The head of the 1 ← 0 band of ²⁰³Tl³⁴S

For the ²Σ⁺ state of ²⁰³Tl³⁴S, with electron spin ignored, let ρ = r/(2.39 Å) > 0 be the scaled bond length and z = 1 − 1/ρ. At rotational quantum number J, in cm⁻¹,

H_J = 0.1014(−d²/dρ² + J(J + 1)/ρ²) + V, V = 212200z² − 333000z³ + 228000z⁴ − 1435000z⁵ + 11000000z⁶.

The constant B = 0.1014 belongs to the reduced mass 29.098 u. V was fitted to CCSD(T)/def2-TZVPP energies from 2.18 to 2.78 Å (rms error 1 cm⁻¹ about its unrounded minimum) and made to keep a single well outside that range; the rounded numbers define H_J.

Its eigenvalues are E(v, J), v = 0, 1, …. The R branch has lines R(J) = E(1, J + 1) − E(0, J). Find a J at which they stop rising and turn back, and prove it. All claims are about this model, not about experiment.

Bounds, including derived ones, are rounded outwards (lower ones down, upper ones up). Widths come from the rounded bounds, not all of which are printed.

An uncertified grid solution has rotational constants B₀ = 0.1011289 and B₁ = 0.1005866. With m = J + 1 the lines are then near 291.22 + 0.2017155m − 0.0005423m², highest at J ≈ 185.0. The centrifugal term −4Dm³, with D = 0.1014²/212200 = 4.85×10⁻⁸, moves this to 169.4, and the grid's own lines peak at J = 169. A proof needs opposite signs for

R(169) − R(168) = E(1, 170) − E(1, 169) − E(0, 169) + E(0, 168),
R(170) − R(169) = E(1, 171) − E(1, 170) − E(0, 170) + E(0, 169).

Upper bounds alone decide neither. Sharp lower bounds up to v = 1 need a rough one on v = 2. Sturm's theorem gives V ≥ 155900(z + 0.003)² − 6 on z < 1. This Kratzer potential has the exact levels 155900·1.003²·(1 − g/n²) − 6, with g = 155900/0.1014 = 1537475.35 and n = v + ½ + √(g + (J + ½)²). Hence E(2, 168) ≥ 3451.2 (n = 1253.846313), E(2, 169) ≥ 3484.2 (n = 1253.981360), E(2, 170) ≥ 3517.4 (n = 1254.117192) and E(2, 171) ≥ 3550.8 (n = 1254.253808).

At J = 170, the 2 functions ρ^(1404.2 + k) exp(−1380ρ), k = 0, 1, have Ritz values θ = 3045.052, 3320.626, rounded up. The residuals (H − θᵢ)φᵢ of the Ritz vectors have the Gram matrix

G ≈ [26.68, −11.12; −11.12, 104.0].

The distances to 3517.4 are d = 472.3, 196.8. Lehmann's lower bounds are the eigenvalues of the matrix form of Temple's formula,

θᵢδᵢⱼ − Gᵢⱼ/√(dᵢdⱼ) ≈ [3044.995, 0.036; 0.036, 3320.097],

namely E(0, 170) ≥ 3044.994 and E(1, 170) ≥ 3320.096.

The table's first two rows take their upper bounds from ρ^1404.2 to ρ^1405.2, times exp(−1380ρ), and each later row adds one power at either end. Widths of enclosures are relative to 2B = 0.2028, the spacing of lines near the band's origin. Bounds that are not printed are kept to 7 decimals. Lehmann's times leave out optimizing the Kratzer potential and the exponents.

lower bounds | width of E(0, 170) | width of E(1, 170) | R(169) − R(168) | R(170) − R(169) | time
Kratzer | 8750% | 23600% | [−66, 66] | [−66, 66] | 300 ms
Lehmann, 2 functions | 29% | 261% | [−0.6, 0.6] | [−0.6, 0.6] | 20 ms
Lehmann, 4 functions | 0.38% | 255% | [−0.6, 0.6] | [−0.6, 0.6] | 20 ms
Lehmann, 6 functions | 0.018% | 0.29% | [0.0006, 0.0020] | [−0.0007, 0.0007] | 30 ms
Lehmann, 8 functions | 9.9×10⁻⁵% | 0.00064% | [0.0012627, 0.0012650] | [−0.0000259, −0.0000221] | 30 ms
Lehmann, 10 functions | 4.9×10⁻⁵% | 0.00030% | [0.0012634, 0.0012647] | [−0.0000243, −0.0000230] | 40 ms
Lehmann, 12 functions | 4.9×10⁻⁵% | 4.9×10⁻⁵% | [0.0012638, 0.0012642] | [−0.0000238, −0.0000234] | 50 ms

Both signs are first decided with 8 functions. The last row gives

J | E(0, J) | E(1, J + 1) | R(J)
168 | [2978.3643932, 2978.3643933] | [3287.2655886, 3287.2655887] | [308.9011953, 308.9011955]
169 | [3011.5993097, 3011.5993098] | [3320.5017691, 3320.5017692] | [308.9024593, 308.9024595]
170 | [3045.0194367, 3045.0194368] | [3353.9218725, 3353.9218726] | [308.9024357, 308.9024359]

So the R branch of ²⁰³Tl³⁴S turns back at J = 169, about 17.7 cm⁻¹ above the band's origin. The rigid estimate 185.0 is 16 lines too late, and the corrected one, 169.4, names the right line.

Gaps and ratios use the printed bounds unless stated. Intermediate decimals and uncertified values are each rounded from full precision.